Handy–Bessis bounds for a linear rotor in the potential 2 cos θ + 10 cos²θ, with M = 1

A linear rigid rotor at an angle θ to a field has H = J² + V, with V = 2 cos θ + 10 cos²θ, in units of its rotational constant. Its angular momentum about the field is M = 1, and J is not truncated. Bound the lowest level of this sector, E₀.

Bounds, including derived ones, are rounded outwards (lower ones down, upper ones up). Widths and widening factors come from the printed numbers.

Let z = cos θ, with a prime for d/dz. The lowest state has no node, so μₜ = ∫zᵗ Gψ dz, with G = (1 − z²)^(1/2), are the moments of a positive measure. For a test function Gh, (H − E)Gh = GR with
  R = (z² − 1)h″ + 4zh′ + (10z² + 2z + 2 − E)h.
At E = E₀, ∫GRψ dz = 0. Taking h = zᵗ gives
  10μₜ₊₂ + 2μₜ₊₁ + [(t + 1)(t + 2) − E]μₜ − t(t − 1)μₜ₋₂ = 0
With μ₀ = 1, in terms of E and μ₁,
  μ₂ = −0.2 + 0.1E − 0.2μ₁
  μ₃ = 0.04 − 0.02E − 0.56μ₁ + 0.1Eμ₁
  μ₄ = 0.432 − 0.136E + 0.01E² + 0.352μ₁ − 0.04Eμ₁
  μ₅ = (−416 + 178E − 10E² + 4124μ₁ − 620Eμ₁ + 25E²μ₁)/2500
  μ₆ = (−37568 + 13924E − 1070E² + 25E³ − 40648μ₁ + 5120Eμ₁ − 150E²μ₁)/25000

Their Hankel matrix must be positive, also when weighted by 1 − z². For instance,
  μ₂ − μ₁² = −0.2 + 0.1E − 0.2μ₁ − μ₁² ≥ 0
  μ₂μ₄ − μ₃² = −0.088 + 0.072E − 0.016E² + 0.001E³ − 0.112μ₁ + 0.04Eμ₁ − 0.002E²μ₁ − 0.384μ₁² + 0.12Eμ₁² − 0.01E²μ₁² ≥ 0
Where that fails, some h has R > 0, which the integral above forbids at E₀. At E = 2.6,
  h = −z² + 2.4
  h′ = −2z
  h″ = −2
  R = −10z⁴ − 2z³ + 14.6z² + 4.8z + 0.56
R is positive for −1 < z < 1, with minimum 0.17 at z ≈ −0.165. As h > 0 too, the local energy E + R/h exceeds E, and E₀ > 2.6 (Barta).
At E = 3.5,
  h = z⁴ + 0.8z³ − 3.3z² − 1.24z + 4.3
  h′ = 4z³ + 2.4z² − 6.6z − 1.24
  h″ = 12z² + 4.8z − 6.6
  R = 10z⁶ + 10z⁵ − 4.9z⁴ − 5.8z³ + 0.47z² + 0.7z + 0.15
R is positive for −1 < z < 1, with minimum 0.042 at z ≈ 0.538. Also h > 0, so E₀ > 3.5.
At E = 4.3,
  h = z² + 0.5z − 1.1
  h′ = 2z + 0.5
  h″ = 2
  R = 10z⁴ + 7z³ − 2.3z² − 1.35z + 0.53
R is positive for −1 < z < 1, with minimum 0.19 at z ≈ 0.287. Here h changes sign at z ≈ 0.828. Kept only where h < 0, so that hR < 0, the test function is a trial state of energy below E, so E₀ < 4.3.
At E = 3.67,
  h = −z⁴ − z³ + 4.6z² + 1.8z − 5.8
  h′ = −4z³ − 3z² + 9.2z + 1.8
  h″ = −12z² − 6z + 9.2
  R = −10z⁶ − 12z⁵ + 17.67z⁴ + 10.87z³ − 4.082z² − 1.406z + 0.486
R is positive for −1 < z < 1, with minimum 0.094 at z ≈ 0.283. Here h < 0, so the local energy E + R/h is below E, and E₀ < 3.67.
The table has the best bounds found as more moments are used, each with an exactly checked h. Diagonalization guides the search for E. The interval's width is relative to the first excitation energy in this sector, E₁ − E₀ ≈ 6.32.

moments up to | matrix size | E₀ | width | seconds
z² | 2 | [1.8, 14.1] | 1.9 | 0.04
z⁴ | 3 | [2.8, 4.05] | 0.20 | 0.02
z⁶ | 4 | [3.518, 3.64] | 0.019 | 0.03
z⁸ | 5 | [3.5531, 3.5596] | 0.0010 | 0.03
z¹⁰ | 6 | [3.55688, 3.55711] | 3.6×10⁻⁵ | 0.04
z¹² | 7 | [3.5569756, 3.5569806] | 7.9×10⁻⁷ | 0.04
z¹⁴ | 8 | [3.55697825, 3.55697834] | 1.4×10⁻⁸ | 0.04

With moments up to z⁶: leaving out the matrix weighted by 1 − z² widens the interval to [3.518, 3.90], by a factor of 3.1.

Perturbation theory about the free rotor multiplies its lowest state by 1 + h₁ + h₂ + …, with
  h₁ = −0.5z − z²
  h₂ = (210z + 207z² + 245z³ + 225z⁴)/630
Its partial sums, of the terms as rounded, compare with the best bounds on E₀ as follows.

order | energy term | sum | (sum − nearer bound)/(E₁ − E₀)
0 and 1 | 4 | 4.00000 | 0.070
2 | −23/35 ≈ −0.65714 | 3.34286 | −0.034
3 | 172/525 ≈ 0.32762 | 3.67048 | 0.018
4 | ≈ −0.16562 | 3.50486 | −0.0082
5 | ≈ 0.06442 | 3.56928 | 0.0019
6 | ≈ −0.00254 | 3.56674 | 0.0015

Let E* be the lowest level for M = 2. With test functions (1 − z²) h,
  R = (z² − 1)h″ + 6zh′ + (10z² + 2z + 6 − E)h
  10μₜ₊₂ + 2μₜ₊₁ + [(t + 2)(t + 3) − E]μₜ − t(t − 1)μₜ₋₂ = 0
  μ₂ = −0.6 + 0.1E − 0.2μ₁
  μ₃ = 0.12 − 0.02E − 1.16μ₁ + 0.1Eμ₁
  μ₄ = 1.376 − 0.256E + 0.01E² + 0.632μ₁ − 0.04Eμ₁
At E = 7.185,
  h = z⁴ + 0.85z³ − 4z² − 1.63z + 6.7
  h′ = 4z³ + 2.55z² − 8z − 1.63
  h″ = 12z² + 5.1z − 8
  R = 10z⁶ + 10.5z⁵ − 3.485z⁴ − 4.90725z³ + 0.48z² + 0.45155z + 0.0605
R is positive for −1 < z < 1, with minimum 0.017 at z ≈ −0.162. Also h > 0, so E* > 7.185.
At E = 7.5,
  h = z² + 0.46z − 1.5
  h′ = 2z + 0.46
  h″ = 2
  R = 10z⁴ + 6.6z³ − 1.58z² − 0.93z + 0.25
R is positive for −1 < z < 1, with minimum 0.060 at z ≈ 0.240. Here h < 0, so the local energy E + R/h is below E, and E* < 7.5.
Moments up to z¹⁴ put E* in [7.20776229, 7.20776231], and E* − E₀ in [3.65078395, 3.65078406].